The transverse-field Ising model on a 10-site fragment of the simple cubic lattice, at Γ = 2

With Pauli matrices on 10 sites, H = C − Γ Σ Xᵢ and C = Σ J ZᵢZⱼ over 12 bonds:
J = 1 on 4–5, 6–7
J = −1 on 1–3, 1–6, 2–5, 2–8, 3–4, 3–9, 5–10, 6–9, 7–8, 8–10
Bound the lowest energy E₀.

Bounds are rounded outwards (lower ones down, upper ones up), and the values g(b) are rounded down before they are summed. Errors come from the printed bounds.

C is least, −12, in 2 configurations, such as {1,3,4,6,9} down. So −12 − 10×2 = −32 ≤ E₀ ≤ −20, the energy with every X = 1. Give each site half of its bonds' energy, of size at most ½Σ|J|. Xᵢ anticommutes with that, so E₀ ≥ −6×√(2² + 1²) − 4×√(2² + 1.5²) ≥ −23.417.

No off-diagonal element is positive, so E₀ ≥ min Hψ/ψ over configurations, for any ψ > 0 (Barta). Take ψ = r^(C/2) with r = 0.79. If flipping site i raises C by 2bᵢ, then Hψ/ψ = Σ g(bᵢ) with g(b) = −b/2 − 2×0.79ᵇ, which is at least −2.487 at b = 3, −2.249 at 2, −2.08 at 1, −2 at 0, −2.032 at −1, −2.205 at −2, −2.557 at −3. The worst configuration at each value of C:
C | configurations | down spins of the worst | Hψ/ψ
−12 | 2 | {1,3,4,6,9} | 4g(3) + 6g(2) ≥ −23.442
−8 | 20 | {1,3,4,6} | 2g(3) + 5g(2) + 2g(1) + g(−2) ≥ −22.584
−6 | 64 | {1,3,4,9} | 3g(3) + 3g(2) + 3g(0) + g(−3) ≥ −22.765
−4 | 94 | {3,4,6} | 2g(3) + 4g(2) + 2g(−1) + 2g(−2) ≥ −22.444
−2 | 192 | {3} | g(3) + 2g(2) + 2g(1) + 3g(0) + g(−2) + g(−3) ≥ −21.907
0 | 280 | {1,4,9} | 2g(3) + 2g(2) + 2g(0) + 2g(−2) + 2g(−3) ≥ −22.996
2 | 192 | {1,4,5} | g(3) + g(2) + 3g(0) + 2g(−1) + 2g(−2) + g(−3) ≥ −21.767
4 | 94 | {3,6,7} | 2g(2) + 2g(1) + 4g(−2) + 2g(−3) ≥ −22.592
6 | 64 | {1,4,5,9} | g(3) + 3g(0) + 3g(−2) + 3g(−3) ≥ −22.773
8 | 20 | {2,3,6,7} | g(2) + 2g(−1) + 5g(−2) + 2g(−3) ≥ −22.452
12 | 2 | {1,4,5,8,9} | 6g(−2) + 4g(−3) ≥ −23.458
So Barta's bound is E₀ ≥ −23.458.

The eigenvector certifies −21.63890 ≤ E₀ ≤ −21.63889. It has mean X ≈ 0.90, and weight ≈ 0.053 on the 2 minima of C. Optimized Barta and Rayleigh bounds, with sizes counted after symmetry, and errors from that upper end relative to the 1.63889 that it gains below −20:
  log ψ ∝ C (1 parameter): −23.439 (110%) and −21.576 (3.8%)
  a weight per bond (4 parameters): −23.439 (110%) and −21.577 (3.8%)
  + ZᵢZⱼ at distance 2 (9 parameters): −21.996 (22%) and −21.6318 (0.43%)
  + all ZᵢZⱼ (17 parameters): −21.831 (12%) and −21.63798 (0.056%)
  + any function of each bᵢ (19 parameters): −21.735 (5.9%) and −21.63841 (0.029%)
Minimizing ⟨H⟩ subject only to ⟨O†O⟩ ≥ 0 needs no enumeration. It gives −21.753 (7.0%; 55 moments) with O spanned by 1 and single Paulis, −21.753 (7.0%; 94 moments) with bond ZZ too and −21.6453 (0.39%; 448 moments, 0.4 s) with all bond strings.

The two simple lower bounds at other fields, each retuned:
Γ | anticommutation ≥ | r | Barta ≥ | E₀ ≤
0.25 | −12.27 | 0.41 | −12.33 | −12.13
1 | −15.70 | 0.66 | −15.77 | −14.22
3 | −32.40 | 0.8504 | −32.41 | −31.03
10 | −100.75 | 0.9514 | −100.76 | −100.30